BeB⁸⁺ at a bond length of 4, lowest δ state: bounding the mean inverse distance from the nucleus of charge 5 from both sides by a moment bootstrap

An electron moves around two fixed nuclei on the z axis: A, of charge 5, at z = −2, and B, of charge 4, at z = 2. The boron nucleus is A, not B. The electron's distances are a from A and b from B. E is the lowest level with angular momentum 2 about the z axis. In atomic units, without the constant Coulomb energy between A and B,
  H = −∇²/2 + V, with V = −5/a − 4/b.
Take it as known from a trial state that E ≤ −2.36125. The trial state's other means are not bounds, however. The task is to bound the mean inverse distance from the nucleus of charge 5 in the exact state, without a basis set.

The configurations are |a − b| ≤ 4 ≤ a + b. Let c = (a² + b² − 16)/(2ab), the cosine of the angle between the directions to A and B. The lowest state is unique and has no nodes beyond those that its symmetry forces, so it is χ times a function of a and b, where χ = (x + iy)². As ∇²χ = 0, ∇²(χf) = χΔf, where Δf = ∇²f + 2∇χ·∇f/χ. Then
  |∇a|² = 1, |∇b|² = 1, ∇a·∇b = c, Δa = 6/a, Δb = 6/b.
The quantity to bound is the mean of O = 1/a. In the trial state, which comes from a large variational calculation, this mean is about 0.539 (computed).

Let ψ be the lowest state, ⟨X⟩ the mean of X with weight |ψ|², and g = ∇ ln(ψ/χ). For any function f, ⟨f(H − E)⟩ = 0, which after integrating by parts reads
  ⟨f|g|²/2 + f(V − E) − Δf/4⟩ = 0.
For any vector field Y, integrating by parts gives
  ⟨Y·g + div Y/2⟩ = 0,
where div includes the weight |χ|², so that div(h∇v) = ∇h·∇v + hΔv. Here Y and ∇f must stay bounded near the charges, have no jumps, and grow at most like a power, so that no boundary term is left. The bootstrap keeps a few of these identities, forgets that they come from a wave function, and allows any probability distribution of the configuration and of g that satisfies them. The bound is the most extreme mean of any allowed distribution. An identity that this distribution already satisfies can't improve it alone. One that it violates may not either, if other distributions tie with it. To prove a bound, add the identities with multipliers, so that f and Y become sums. Completing the square in g gives
  ⟨f(V − E) − Δf/4 + div Y/2 − |Y|²/(2f)⟩ ≤ 0, provided that f ≥ 0.
As f ≥ 0, this stays true with E raised to −2.36125. Call the function in these brackets U. Then if O + U ≥ C everywhere, ⟨O⟩ ≥ C, and if O − U ≤ C everywhere, ⟨O⟩ ≤ C. “Proved” means that this was verified rigorously for all configurations by Bernstein subdivision. Proved bounds are rounded outwards. Limits are for ε → 0⁺, and a vanishing probability can still add to a mean that is large there. The distributions are rounded, so they meet even the kept identities only to within about 3% of their terms.

Each round scans a list of 26 simple identities (27 for the upper bound) for single additions, taking each f with its matching Y. It also looks for groups, by adding all the identities up to some degree and, if they gain, dropping the least useful in turn. It sets aside additions that gain too little, are numerically doubtful, or would bring more than 6 new identities or 14 in all. Of the rest it keeps the one with the largest estimate of ln(old gap/new gap)/(n + 1), even if another has a better bound. Here n is the number of identities added, and the gap is to the trial state's mean of O. Any other additions shown are picked afterwards, and only if their bounds are worse and don't nearly tie. The tests on the distributions also come afterwards, and play no part in the choice.

First the lower bound. Start with (1), (2) and (3):
  (1) f = 1: ⟨|g|²⟩/2 − 5⟨1/a⟩ − 4⟨1/b⟩ − E = 0.
  (2) Y = ∇a: ⟨∇a·g⟩ + 3⟨1/a⟩ = 0.
  (3) Y = ∇b: ⟨∇b·g⟩ + 3⟨1/b⟩ = 0.
With f = 0.2 and Y = 0.004∇a + 0.27∇b, ⟨O⟩ ≥ 0.28 is proved.
The allowed distribution with the smallest ⟨O⟩ is about this one (computed), which no wave function has:
  probability 0.711 at a = 6, b = 2 (on the axis, on the side of B), with g = −0.02∇a − 1.35∇b
  probability 0.15 at a = 3, b = 5 (on the side of A), with g = −0.02∇a − 1.35∇b
  probability 0.12 at a = 1, b = 3 (between A and B, on the side of A), with g = −0.02∇a − 1.35∇b
  probability 0.019 at a = 3, b = 1 (between A and B, on the side of B), with g = −0.02∇a − 1.35∇b

Round 1. Some of the candidate identities, tested on this distribution with E = −2.36125:
  (4) Y = b∇a: ⟨b∇a·g⟩ + 3⟨b/a⟩ + ⟨c⟩/2 = 0.
    Here the left side is −2.07 + 2.56 + 0.33 ≈ 0.82.
  (5) Y = b∇b: ⟨b∇b·g⟩ + 7/2 = 0.
    Here the left side is −3.47 + 3.50 ≈ 0.03.
  (6) f = a: ⟨a|g|²⟩/2 − 3⟨1/a⟩/2 − 5 − 4⟨a/b⟩ − E⟨a⟩ = 0.
    Here the left side is 4.6 − 0.4 − 5.0 − 9.3 + 11.6 ≈ 1.5.
  (7) Y = a∇b: ⟨a∇b·g⟩ + 3⟨a/b⟩ + ⟨c⟩/2 = 0.
    Here the left side is −6.69 + 6.96 + 0.33 ≈ 0.60.
  (8) f = b: ⟨b|g|²⟩/2 − 3⟨1/b⟩/2 − 4 − 5⟨b/a⟩ − E⟨b⟩ = 0.
    Here the left side is 2.37 − 0.67 − 4.00 − 4.27 + 6.02 ≈ −0.55.
  (9) f = ab²: ⟨ab²|g|²⟩/2 − 7⟨a⟩/2 − 3⟨b²/a⟩/2 − 4⟨ab⟩ − 5⟨b²⟩ − ⟨bc⟩ − E⟨ab²⟩ = 0.
    Here the left side is 27.5 − 17.1 − 4.2 − 44.8 − 38.5 − 1.5 + 69.5 ≈ −9.1.
  (10) Y = ab²∇a: ⟨ab²∇a·g⟩ + 7⟨b²⟩/2 + ⟨abc⟩ = 0.
    Here the left side is −31.2 + 26.9 + 9.5 ≈ 5.2.
  (11) Y = ab²∇b: ⟨ab²∇b·g⟩ + 4⟨ab⟩ + ⟨b²c⟩/2 = 0.
    Here the left side is −40.2 + 44.8 + 2.0 ≈ 6.6.
  (12) Y = a∇a: ⟨a∇a·g⟩ + 7/2 = 0.
    Here the left side is −5.98 + 3.50 ≈ −2.48.
Adding identities to those kept so far would give (computed):
  (4), (5), (6) and (7): ⟨O⟩ ≥ 0.422
  (4), (5) and (8): no gain (meaning under about 1% of what is left to gain)
  (9), (10) and (11): no gain
  (6), (7) and (12): ⟨O⟩ ≥ 0.304
Keep (4), (5), (6) and (7). Leaving one of them out would give, for example (computed):
  (4), (6) and (7) alone: ⟨O⟩ ≥ 0.350
  (4), (5) and (6) alone: ⟨O⟩ ≥ 0.391
With f = 0.7 + 0.1a and Y = (0.15 + 0.247b)∇a + (0.93 + 0.17a − 0.2b)∇b, ⟨O⟩ ≥ 0.418 is proved.
The allowed distribution with the smallest ⟨O⟩ is about this one (computed), which no wave function has:
  probability 0.805 at a = 2.1, b = 3.9 (on the side of A), with g = −1.22∇a − 0.557∇b
  probability 0.13 at a = 5.67, b = 1.67 (on the axis, on the side of B), with g = −0.444∇a − 1.23∇b
  probability 0.047 at a = 2.65, b = 1.35 (between A and B, on the side of B), with g = −0.501∇a − 1.15∇b
  probability 0.018 at a = 9, b = 13 (on the axis, on the side of A), with g = −2.1∇a + 0.088∇b

Round 2. Some of the candidate identities, tested on this distribution with E = −2.36125:
  (13) f = ab: ⟨ab|g|²⟩/2 − 3⟨a/b⟩/2 − 3⟨b/a⟩/2 − 4⟨a⟩ − 5⟨b⟩ − ⟨c⟩/2 − E⟨ab⟩ = 0.
    Here the left side is 12.9 − 1.5 − 2.4 − 10.9 − 18.3 − 0.1 + 23.8 ≈ 3.5.
  (14) Y = ab∇a: ⟨ab∇a·g⟩ + 7⟨b⟩/2 + ⟨ac⟩/2 = 0.
    Here the left side is −15.0 + 12.8 + 0.6 ≈ −1.6.
  (15) Y = ab∇b: ⟨ab∇b·g⟩ + 7⟨a⟩/2 + ⟨bc⟩/2 = 0.
    Here the left side is −11.9 + 9.5 + 0.5 ≈ −1.9.
  (16) Y = a²∇b: ⟨a²∇b·g⟩ + 3⟨a²/b⟩ + ⟨ac⟩ = 0.
    Here the left side is −13.1 + 11.3 + 1.1 ≈ −0.7.
  (17) Y = a²∇a: ⟨a²∇a·g⟩ + 4⟨a⟩ = 0.
    Here the left side is −14.5 + 10.9 ≈ −3.6.
  (18) f = b²: ⟨b²|g|²⟩/2 − 7/2 − 5⟨b²/a⟩ − 4⟨b⟩ − E⟨b²⟩ = 0.
    Here the left side is 19.5 − 3.5 − 31.3 − 14.6 + 37.2 ≈ 7.3.
  (19) Y = b²∇a: ⟨b²∇a·g⟩ + 3⟨b²/a⟩ + ⟨bc⟩ = 0.
    Here the left side is −23.1 + 18.8 + 1.1 ≈ −3.2.
  (20) Y = b²∇b: ⟨b²∇b·g⟩ + 4⟨b⟩ = 0.
    Here the left side is −16.9 + 14.6 ≈ −2.3.
  (8) as above.
    Here the left side is 4.09 − 0.48 − 4.00 − 7.92 + 8.63 ≈ 0.32.
Adding identities to those kept so far would give (computed):
  (13), (14), (15), (16) and (17): ⟨O⟩ ≥ 0.494
  (18), (19) and (20): ⟨O⟩ ≥ 0.430
  (13), (14) and (15): ⟨O⟩ ≥ 0.425
  (8): ⟨O⟩ ≥ 0.426
Keep (13), (14), (15), (16) and (17). Leaving one of them out would give, for example (computed):
  (13), (14), (15) and (16) alone: ⟨O⟩ ≥ 0.425
  (13), (14), (15) and (17) alone: ⟨O⟩ ≥ 0.482
With f = 0.967 + 0.321a + 0.023ab and Y = (1.64 − 0.034b − 0.063a² + 0.17ab)∇a + (−0.105 + 0.68a + 0.07b + 0.06a² − 0.12ab)∇b, ⟨O⟩ ≥ 0.492 is proved.
One more round was tried, but did not end in a better proved bound.

Now the upper bound. Start with (1), (2) and (3).
With f = 0.148 and Y = 0.58∇a + 0.2∇b, ⟨O⟩ ≤ 1.71 is proved.

Round 1. Some of the candidate identities:
  (21) f = a²: ⟨a²|g|²⟩/2 − 7/2 − 4⟨a²/b⟩ − 5⟨a⟩ − E⟨a²⟩ = 0.
Adding identities to those kept so far would give (computed):
  (4), (5) and (8): ⟨O⟩ ≤ 0.78
  (6), (7) and (12): ⟨O⟩ ≤ 0.84
  (16), (17) and (21): ⟨O⟩ ≤ 0.75
  (4), (8) and (12): ⟨O⟩ ≤ 0.63
Keep (4), (8) and (12). Leaving one of them out would give, for example (computed):
  (8) and (12) alone: ⟨O⟩ ≤ 1.27
  (4) and (8) alone: ⟨O⟩ ≤ 0.81
With f = 0.033 + 0.24b and Y = (−0.12 − 0.03a + 0.53b)∇a + 0.33∇b, ⟨O⟩ ≤ 0.63 is proved.
The allowed distribution with the largest ⟨O⟩ is about this one (computed), which no wave function has:
  probability 0.82 at a = 1.4, b = 4.19 (on the side of A), with g = −1.98∇a − 0.32∇b
  probability 0.13 at a = 5.6, b = 2.1 (on the side of B), with g = −1.54∇a − 0.615∇b
  probability 0.05 at a = 3.55, b = 0.45 (between A and B, on the side of B), with g = −0.085∇a − 2.34∇b

Round 2. Some of the candidate identities, tested on this distribution with E = −2.36125:
  (6) as above.
    Here the left side is 4.56 − 0.93 − 5.00 − 4.06 + 4.85 ≈ −0.58.
  (7) as above.
    Here the left side is −2.84 + 3.05 + 0.15 ≈ 0.36.
  (5) as above.
    Here the left side is −3.71 + 3.50 ≈ −0.21.
  (21) as above.
    Here the left side is 14.0 − 3.5 − 14.9 − 10.3 + 14.9 ≈ 0.2.
  (17) as above.
    Here the left side is −10.3 + 8.2 ≈ −2.1.
  (16) as above.
    Here the left side is −10.7 + 11.2 + 0.8 ≈ 1.3.
Adding identities to those kept so far would give (computed):
  (6) and (7): ⟨O⟩ ≤ 0.590
  (5): ⟨O⟩ ≤ 0.624
  (16), (17) and (21): ⟨O⟩ ≤ 0.604
Keep (6) and (7). Leaving one of them out would give, for example (computed):
  (6) alone: ⟨O⟩ ≤ 0.602
  (7) alone: ⟨O⟩ ≤ 0.619
With f = 0.68 − 0.16a + 0.34b and Y = (0.93 − 0.36a + 0.7b)∇a + (0.514 + 0.05a)∇b, ⟨O⟩ ≤ 0.593 is proved.
The allowed distribution with the largest ⟨O⟩ is about this one (computed), which no wave function has:
  probability 0.472 at a = 1.58, b = 4.13 (on the side of A), with g = −1.78∇a − 0.32∇b
  probability 0.3 at a = 2.34, b = 3.03 (on the side of A), with g = −1.65∇a − 0.47∇b
  probability 0.19 at a = 1.22, b = 4.78 (on the side of A), with g = −1.82∇a − 0.27∇b
  probability 0.019 at a = 13, b = 9 (on the axis, on the side of B), with g = −1.54∇a − 0.701∇b
  probability 0.019 at a = 3.15, b = 0.85 (between A and B, on the side of B), with g = −0.841∇a − 1.44∇b

Round 3. Some of the candidate identities, tested on this distribution with E = −2.36125:
  (5) as above.
    Here the left side is −3.67 + 3.50 ≈ −0.17.
  (21) as above.
    Here the left side is 13.1 − 3.5 − 5.9 − 9.9 + 15.4 ≈ 9.2.
  (17) as above.
    Here the left side is −12.5 + 7.9 ≈ −4.6.
  (16) as above.
    Here the left side is −9.22 + 4.40 + 0.49 ≈ −4.33.
  (18) as above.
    Here the left side is 31.0 − 3.5 − 49.8 − 15.8 + 39.4 ≈ 1.3.
  (19) as above.
    Here the left side is −31.6 + 29.9 + 1.2 ≈ −0.5.
  (20) as above.
    Here the left side is −17.6 + 15.8 ≈ −1.8.
Adding identities to those kept so far would give (computed):
  (5): ⟨O⟩ ≤ 0.589
  (16), (17) and (21): ⟨O⟩ ≤ 0.556
  (18), (19) and (20): ⟨O⟩ ≤ 0.588
Keep (16), (17) and (21). Leaving one of them out would give, for example (computed):
  (17) and (21) alone: ⟨O⟩ ≤ 0.560
With f = 1.737 − 0.51a + 0.399b + 0.02a² and Y = (2.46 − 0.91a + 0.8b + 0.02a²)∇a + (0.59 + 0.2a − 0.02a²)∇b, ⟨O⟩ ≤ 0.5569 is proved.
The allowed distribution with the largest ⟨O⟩ is about this one (computed), which no wave function has:
  probability 0.305 at a = 3.15, b = 3.32 (on the side of A), with g = −1.48∇a − 0.618∇b
  probability 0.3 at a = 1.23, b = 4.25 (on the side of A), with g = −1.68∇a − 0.28∇b
  probability 0.22 at a = 2.25, b = 5.24 (on the side of A), with g = −1.69∇a − 0.34∇b
  probability 0.14 at a = 1.65, b = 2.35 (between A and B, on the side of A), with g = −1.53∇a − 0.46∇b
  probability 0.027 at a = 0.9, b = 4.9 (on the axis, on the side of A), with g = −1.72∇a − 0.23∇b
  probability 0.008 at a = 2, b = 6 (on the axis, on the side of A), with g = −1.73∇a − 0.29∇b

Round 4. Some of the candidate identities, tested on this distribution with E = −2.36125:
  (15) as above.
    Here the left side is −8.23 + 7.34 + 0.67 ≈ −0.22.
  (14) as above.
    Here the left side is −14.0 + 13.8 + 0.3 ≈ 0.1.
  (19) as above.
    Here the left side is −29.4 + 28.5 + 1.3 ≈ 0.4.
  (5) as above.
    Here the left side is −3.83 + 3.50 ≈ −0.33.
Adding identities to those kept so far would give (computed):
  (15): ⟨O⟩ ≤ 0.5547
  (14): ⟨O⟩ ≤ 0.5555
  (19): ⟨O⟩ ≤ 0.5561
  (5): ⟨O⟩ ≤ 0.5524
Keep (5). With f = 2.704 − 0.86a + 0.288b + 0.062a² and Y = (3.98 − 1.483a + 0.6b + 0.1a²)∇a + (0.698 + 0.2a − 0.03b − 0.03a²)∇b, ⟨O⟩ ≤ 0.5531 is proved.

Together, 0.492 ≤ ⟨O⟩ ≤ 0.5531.